Spectral gap of a quantum graph with twelve vertices and 14 wires

The wires are BC, BD, CE, EG, FG of length 1; AB, CH, DJ, FL of length 2; AH, AI, DF, EK, GH of length 3. The Hamiltonian is −d²/dx², with ψ continuous and outgoing slopes that add up to zero at each vertex, so λ₁ = 0. Bound the gap λ₂. Does deleting a wire raise it or lower it?

Bounds are rounded outwards (lower ones down, upper ones up). Percentages and ratios come from the printed bounds.

Cutting AI, DJ, EK or FL disconnects the graph, so rearrangement compares it only with an interval of the same length 28 (Nicaise): λ₂ ≥ π²/784 ≥ 0.0125.

From above, take ψ linear on each wire, with A = 6, B = 1, C = −1, D = −1, E = −3, F = −4, G = −3, H = 1, I = 11, J = −1, K = −5, L = −5.

wire | ℓ | ∫ψ′² | ∫ψ | ∫ψ²
AB | 2 | 25/2 | 7 | 86/3
AH | 3 | 25/3 | 21/2 | 43
AI | 3 | 25/3 | 51/2 | 223
BC | 1 | 4 | 0 | 1/3
BD | 1 | 4 | 0 | 1/3
CE | 1 | 4 | −2 | 13/3
CH | 2 | 2 | 0 | 2/3
DF | 3 | 3 | −15/2 | 21
DJ | 2 | 0 | −2 | 2
EG | 1 | 0 | −3 | 9
EK | 3 | 4/3 | −12 | 49
FG | 1 | 1 | −7/2 | 37/3
FL | 2 | 1/2 | −9 | 122/3
GH | 3 | 16/3 | −3 | 7
all | 28 | 163/3 | 1 | 1324/3

With its mean removed, λ₂ ≤ (163/3)/(1324/3 − 1²/28) = 4564/37069 ≤ 0.1232.

On all such functions, ∫ψ′² − 0.12∫ψ² has the diagonal (0.8467, 2.34, 2.34, 1.593, 2.133, 1.593, 2.133, 0.8467, 0.2133, 0.42, 0.2133, 0.42) and the off-diagonals −1.02 for ℓ = 1, −0.54 for ℓ = 2 and −0.3933 for ℓ = 3. Of its pivots 0.847, 2.00, 1.82, 0.923, 1.47, 1.42, 0.560, −1.23, 0.198, 0.202, 0.080, 0.019, one is negative, so these functions' gap exceeds 0.12. The rest of a general ψ vanishes at the vertices, adds its energy without a cross term, and costs at least π²/9. By Cauchy–Schwarz, 1/λ₂ ≤ 1/0.12 + 9/π², so λ₂ ≥ 0.1081. Dividing the wires into equal elements, the same two arguments give:

length | nodes | lower | upper | width/upper | time
1 | 26 | 0.1123 | 0.1137 | 1.2% | 2 ms
1/2 | 54 | 0.11253 | 0.11286 | 0.29% | 6 ms
1/4 | 110 | 0.112575 | 0.112656 | 0.072% | 10 ms
1/8 | 222 | 0.112585 | 0.112606 | 0.019% | 30 ms

On a wire of length ℓ, a solution of energy k² is fixed by its end values, which allows an exact count. The number of levels below k² is Σ⌊kℓ/π⌋ plus the number of negative Gaussian pivots of the vertex matrix with diagonal Σ cot kℓ and off-diagonals −1/sin kℓ.

Here every kℓ is below π, so only the pivots count.

k | pivots, A to L | count
0.33554 | 2.52, 5.97, 5.45, 2.78, 4.41, 4.22, 1.71, −3.50, 0.597, 0.600, 0.219, 0.00014 | 1
0.33555 | 2.52, 5.97, 5.45, 2.78, 4.41, 4.22, 1.71, −3.50, 0.597, 0.600, 0.219, −0.00026 | 2

The count alone gives 0.1125870 ≤ λ₂ ≤ 0.1125939, and its lower bound is 9.0 times the first one.

Deleting a wire removes both a connection and some length. The same count is repeated for each wire that lies on a loop.

deleted | trial ψ at its vertices | new λ₂ ≥ | new λ₂ ≤ | change of midpoint
AB | 6, 1 | 0.058480 | 0.058481 | −48%
AH | 6, 1 | 0.085291 | 0.085292 | −24%
GH | −3, 1 | 0.095979 | 0.095980 | −15%
DF | −1, −4 | 0.098068 | 0.098069 | −13%
BC | 1, −1 | 0.083931 | 0.083932 | −25%
BD | 1, −1 | 0.056261 | 0.056262 | −50%
CE | −1, −3 | 0.074364 | 0.074365 | −34%
CH | −1, 1 | 0.10549 | 0.10550 | −6.3%
FG | −4, −3 | 0.063500 | 0.063502 | −44%
EG | −3, −3 | 0.10007 | 0.10008 | −11%

Among these, the largest fall is 50%, for BD.